A donor with three different masses

The masses along x, y and z are 1, 2.5 and 10. In effective atomic units H = ½p_x² + 0.2p_y² + 0.05p_z² − 1/r. Enclose E, the lowest level with odd parity under x → −x, odd parity under y → −y and odd parity under z → −z, in the 3D continuum.

Bounds are rounded outwards (lower ones down, upper ones up). Gaps and percentages come from the printed numbers.

Lowering every inverse mass to 0.1 leaves a Coulomb level with n = 4, so E ≥ −1/(2·0.1·4²) ≥ −0.31250. The kinetic energy contains 0.05(p_x² + p_y² + p_z²), 0.15(p_x² + p_y²) and 0.3p_x². Each can take part of the charge, as a Coulomb problem in 3, 2 and 1 dimensions with n ≥ 4, 5/2 and 1. Shares in the ratio 1.6 : 1.875 : 0.6 give E ≥ −1/8.15 ≥ −0.12270. From above, the trial function r³ e^(−λr) with nℓ, abs(m) = 4f, 2 has ⟨H⟩ = 0.25λ² − 0.25λ, and λ = 0.5 gives E ≤ −0.0625.

To prove E ≥ ε, show that H − ε has no negative eigenvalue. For a share t of the kinetic energy, write H − ε = [t(p² + λ²)/2 − 1/r] + W. The bracket is diagonal in the Sturmians, which are Coulomb functions with the common exponent λ and ⟨1/r⟩ = 1. Its entries are tλn − 1, with n = radial nodes + ℓ + 1, so only the first few are negative. W is a sum of squares ‖Xψ‖². Projecting each Xψ on a few Sturmians can only lower it, and leaves a finite matrix (Bazley–Fox).

Take t = 0.1, λ = 1.45 and ε = −0.10513, so that W = 0.45p_x² + 0.15p_y² + 0.000005. Drop the last term, which is positive. Let c₁ to c₅ be ψ's coefficients on (nℓ, abs(m)) = (4f, 2), (5f, 2), (6f, 2), (6h, 4), (6h, 2). The bracket is nonnegative on all others, and on these it gives
  −0.42c₁² − 0.275c₂² − 0.13c₃² − 0.13c₄² − 0.13c₅².
Projected on n ≤ 5, the term in p_x² adds
  0.8203(c₁ + (5√2/44)c₂ − (1/11)c₃ − (7√15/44)c₄ + (7√5/44)c₅)²
  + 0.4449(c₂ + (√2/3)c₃ + (√30/30)c₄ − (√10/30)c₅)²
  + 0.3263(c₃)²
  + 0.3263(c₄)²
  + 0.3263(c₅)².
The term in p_y² adds
  0.2734(c₁ + (5√2/44)c₂ − (1/11)c₃ + (7√15/44)c₄ + (7√5/44)c₅)²
  + 0.1483(c₂ + (√2/3)c₃ − (√30/30)c₄ − (√10/30)c₅)²
  + 0.1088(c₃)²
  + 0.1088(c₄)²
  + 0.1088(c₅)².
The sum has the diagonal 0.674, 0.346, 0.446, 0.740, 0.450. Eliminating c₅ down to c₁ gives the pivots 0.450, 0.705, 0.435, 0.186, 0.058. With no negative pivots, E ≥ −0.10513.

Now every square is projected on n ≤ N + 1 and ℓ ≤ max ℓ + 1. The upper bound is Rayleigh–Ritz's on n ≤ N, with its own λ, and both are checked in interval arithmetic.
N | max ℓ | functions | λ | t | lower | upper | gap/binding | seconds, given λ
4 | 3 | 1 | 1.5 | 0.096 | −0.109 | −0.062 | 0.61 | 0.07
5 | 4 | 2 | 1.4 | 0.098 | −0.097 | −0.062 | 0.46 | 0.07
6 | 5 | 5 | 1.3 | 0.099 | −0.088 | −0.0725 | 0.20 | 0.08
8 | 7 | 14 | 1 | 0.099 | −0.0792 | −0.0754 | 0.050 | 0.08
10 | 9 | 30 | 1 | 0.099 | −0.07694 | −0.07624 | 0.0091 | 0.08
13 | 12 | 70 | 1 | 0.099 | −0.076570 | −0.076472 | 0.0013 | 0.1
17 | 13 | 154 | 1.2 | 0.099 | −0.0765376 | −0.076520 | 2.3e-4 | 0.2
23 | 15 | 336 | 1.2 | 0.099 | −0.0765320 | −0.0765286 | 4.4e-5 | 0.4
31 | 18 | 672 | 1.2 | 0.099 | −0.07653095 | −0.07653031 | 8.4e-6 | 2
λ and t are only roughly tuned in each row, so a row can do worse than an earlier bound. The binding energy obeys 0.07653031 ≤ −E ≤ 0.07653095, and relative gaps use its lower end. The earlier lower bounds fall short of the best upper one by 308% (heaviest mass), 60% (split charge) and 37% (the worked projection).

At N = 17 and ε = −0.0765376, W = 0.4505p_x² + 0.1505p_y² + 0.0005p_z² + 0.0052576. Without the term in p_x², the bound is −0.18; without p_y², the bound is −0.113; without p_z², the bound is −0.07668.

Keeping only the lowest angular momenta, at N = 17 and the same λ, with t searched afresh:
max ℓ | its weight in ψ at N = 31 (uncertified) | lower | upper
3 | 0.7273 | none found | −0.0624
5 | 0.2168 | −0.0834 | −0.0726
7 | 0.0455 | −0.0777 | −0.07553
9 | 0.0085 | −0.07672 | −0.07630
11 | 0.0015 | −0.076566 | −0.076481

The best Ritz function's moments (uncertified), with the first trial's in brackets, are ⟨1/r⟩ ≈ 0.153 (0.125), ⟨x²⟩ ≈ 34.7 (30.0), ⟨y²⟩ ≈ 19.5 (30.0), ⟨z²⟩ ≈ 8.50 (30.0), ⟨p_x²⟩ ≈ 0.0738 (0.0833), ⟨p_y²⟩ ≈ 0.128 (0.0833) and ⟨p_z²⟩ ≈ 0.282 (0.0833).

Other levels, bounded the same way:
sector | level | lower | upper | level − E ≥ | ≤
even in x, even in y, even in z | 1 | −1.29417 | −1.29391 | −1.21764 | −1.21737
even in x, even in y, odd in z | 1 | −0.505941 | −0.505910 | −0.429411 | −0.429379
even in x, odd in y, even in z | 1 | −0.312955 | −0.312937 | −0.236425 | −0.236406

Varying the mass along z:
mass along z | binding at least | at most
3 | 0.058215 | 0.058216
7 | 0.071351 | 0.071355
10 | 0.076530 | 0.076531
14 | 0.081138 | 0.081155